Order of two Bloch levels at k = (0, 0, 1) in a body-centred orthorhombic lattice with space group Imma

A particle in the infinite continuum has H = −∇² + V, with

V = −0.5 C₁ + 0.4 C₂ − 0.2 C₃
C₁ = cos x cos z
C₂ = sin y sin z
C₃ = cos 2x

The coordinates are the phases bᵢ·r of the conventional cell's reciprocal basis, so ∇² = ∂x² + 1.5∂y² + 0.5∂z², with energies in units of ħ²b₁²/2m. Reciprocal vectors G = (h, j, l) have integer entries with h + j + l even, and |G|² = h² + 1.5j² + 0.5l².

At Bloch vector k = (0, 0, 1), sector A is even under (x, y, z) → (−x, y, z) and (x, −y + π, z), and odd under (x, y + π, −z). Sector B is even under (−x, y, z), (x, −y + π, z) and (−x, −y, −z). Bound their lowest levels, E_A and E_B, and Δ = E_B − E_A.

Bounds and percentage ranges are rounded outwards (lower limits down, upper ones up). Percentages, and bounds on Δ for this V, come from the printed numbers.

Term by term V ≥ −(0.5×1 + 0.4×1 + 0.2×1) = −1.1, and subdividing the cell proves V ≥ v = −0.841.

Sector A has symmetrized waves of kinetic energy 0.5, 1.5, 3, …, of which eight are needed.

function | kinetic energy t | mean square
f₁ = sin z | 0.5 | 1/2
f₂ = sin y | 1.5 | 1/2
f₃ = cos x sin y cos z | 3 | 1/8
f₄ = cos x sin 2z | 3 | 1/4
f₅ = sin y cos 2z | 3.5 | 1/4
f₆ = cos 2x sin z | 4.5 | 1/4
f₇ = cos 2x sin y | 5.5 | 1/4
f₈ = cos 2y sin z | 6.5 | 1/4

C₁f₁ = (1/2) f₄
C₂f₁ = (1/2) f₂ − (1/2) f₅
C₃f₁ = f₆
Vf₁ = 0.2 f₂ − 0.25 f₄ − 0.2 f₅ − 0.2 f₆
C₁f₂ = f₃
C₂f₂ = (1/2) f₁ − (1/2) f₈
C₃f₂ = f₇
Vf₂ = 0.2 f₁ − 0.5 f₃ − 0.2 f₇ − 0.2 f₈

So f₁ has energy θ = 0.5, and squared couplings (after normalization) w₂ = 0.2² = 0.04, w₄ = 0.25²/2 = 0.03125, w₅ = 0.2²/2 = 0.02 and w₆ = 0.2²/2 = 0.02. Orthogonal to f₁ and f₂, H ≥ t + v ≥ 3 − 0.841 = 2.159. So E = 0.427 is a lower bound if the Schur complement of H − E on f₁ and f₂ is nonnegative. Each other function lowers that by at most the product of its couplings over t + v − E, which leaves 1/2 × [[a, b], [b, c]], with
a = 0.073 − 0.03125/1.732 − 0.02/2.232 − 0.02/3.232 ≥ 0.0398
c = 1.073 − 0.0625/1.732 − 0.02/4.232 − 0.02/5.232 ≥ 1.0283
b = 0.2
As a > 0 and ac ≥ b², E_A ≥ 0.427. From above, f₁ + u f₂ has energy (0.5 + 0.4 u + 1.5 u²)/(1 + u²), and u = −0.19 gives E_A ≤ 0.462.

Sector B starts at t = 0.5, 1, 3, …, of which seven are needed.

function | t | mean square
g₁ = cos z | 0.5 | 1/2
g₂ = cos x | 1 | 1/2
g₃ = cos x sin y sin z | 3 | 1/8
g₄ = cos x cos 2z | 3 | 1/4
g₅ = sin y sin 2z | 3.5 | 1/4
g₆ = cos 2x cos z | 4.5 | 1/4
g₇ = cos 3x | 9 | 1/2

C₁g₁ = (1/2) g₂ + (1/2) g₄
C₂g₁ = (1/2) g₅
C₃g₁ = g₆
Vg₁ = −0.25 g₂ − 0.25 g₄ + 0.2 g₅ − 0.2 g₆
C₁g₂ = (1/2) g₁ + (1/2) g₆
C₂g₂ = g₃
C₃g₂ = (1/2) g₂ + (1/2) g₇
Vg₂ = −0.25 g₁ − 0.1 g₂ + 0.4 g₃ − 0.25 g₆ − 0.1 g₇

Here θ = 0.5, and w₂ = 0.25² = 0.0625, w₄ = 0.25²/2 = 0.03125, w₅ = 0.2²/2 = 0.02 and w₆ = 0.2²/2 = 0.02. Keeping g₁ and g₂, with E = 0.341 below 3 − 0.841:
a = 0.159 − 0.03125/1.818 − 0.02/2.318 − 0.02/3.318 ≥ 0.1271
c = 0.559 − 0.04/1.818 − 0.03125/3.318 − 0.01/7.818 ≥ 0.5263
|b| = |−0.25 − 0.025/3.318| ≤ 0.2576
As a > 0 and ac ≥ b², E_B ≥ 0.341. From above, g₁ + u g₂ has energy (0.5 − 0.5 u + 0.9 u²)/(1 + u²), and u = 0.48 gives E_B ≤ 0.380.

So far −0.121 ≤ Δ ≤ −0.047, which already puts B lower. Now let P project on a sector's n functions of least kinetic energy, listed above or not. Ritz's upper bound ignores the rest. Schur's lower bound keeps the couplings to them, but lowers V to −0.841 among them. Aronszajn's lowers W = V + 0.841 ≥ 0 to WP(PWP)⁻¹PW, and also bounds the second level, which Temple's inequality needs.

sector | n | Ritz (upper) | Schur | Aronszajn | Temple | (upper − best lower)/splitting | time
A | 1 | 0.50 | 0.34 | 0.36 | 0.13 | 164% | 5 ms
A | 4 | 0.448 | 0.432 | 0.432 | 0.407 | 19% | 4 ms
A | 9 | 0.43613 | 0.43602 | 0.43602 | 0.43546 | 0.13% | 4 ms
A | 20 | 0.4360348 | 0.4360335 | 0.4360335 | 0.4360184 | 0.0015% | 6 ms
B | 1 | 0.50 | 0.02 | 0.08 | −0.67 | 492% | 5 ms
B | 4 | 0.368 | 0.345 | 0.347 | 0.264 | 25% | 5 ms
B | 10 | 0.35100 | 0.35055 | 0.35056 | 0.34574 | 0.51% | 5 ms
B | 22 | 0.3505973 | 0.3505945 | 0.3505945 | 0.3505321 | 0.0033% | 5 ms
B | 49 | 0.35059472 | 0.35059469 | 0.35059469 | 0.35059394 | 3.5×10⁻⁵% | 10 ms

Hence −0.08544011 ≤ Δ ≤ −0.08543878, and B is lower. Among all the levels at this k (uncertified), E_A is band 2 and E_B is band 1.

First-order perturbation theory gives Δ = 0, missing the splitting. Second order gives 0.5 − 0.04/1 − 0.03125/2.5 − 0.02/3 − 0.02/4 ≈ 0.435833 for A, which is provably too low, by 0.23% to 0.24% of |Δ|. For B it gives 0.5 − 0.0625/0.5 − 0.03125/2.5 − 0.02/3 − 0.02/4 ≈ 0.350833, which is provably too high, by about 0.28% of |Δ|.

By Hellmann–Feynman, ⟨C⟩ is a level's slope in that term's amplitude. Every term has mean 0 in f₁ and g₁. The means in the converged states are uncertified, and the last column is proved.

term | mean in state A | in state B | Δ without the term
C₁ | 0.06 | 0.45 | [0.0383, 0.0384]
C₂ | −0.22 | −0.04 | [−0.123, −0.122]
C₃ | 0.06 | 0.17 | [−0.0651, −0.0650]

Removing C₁ reverses the order.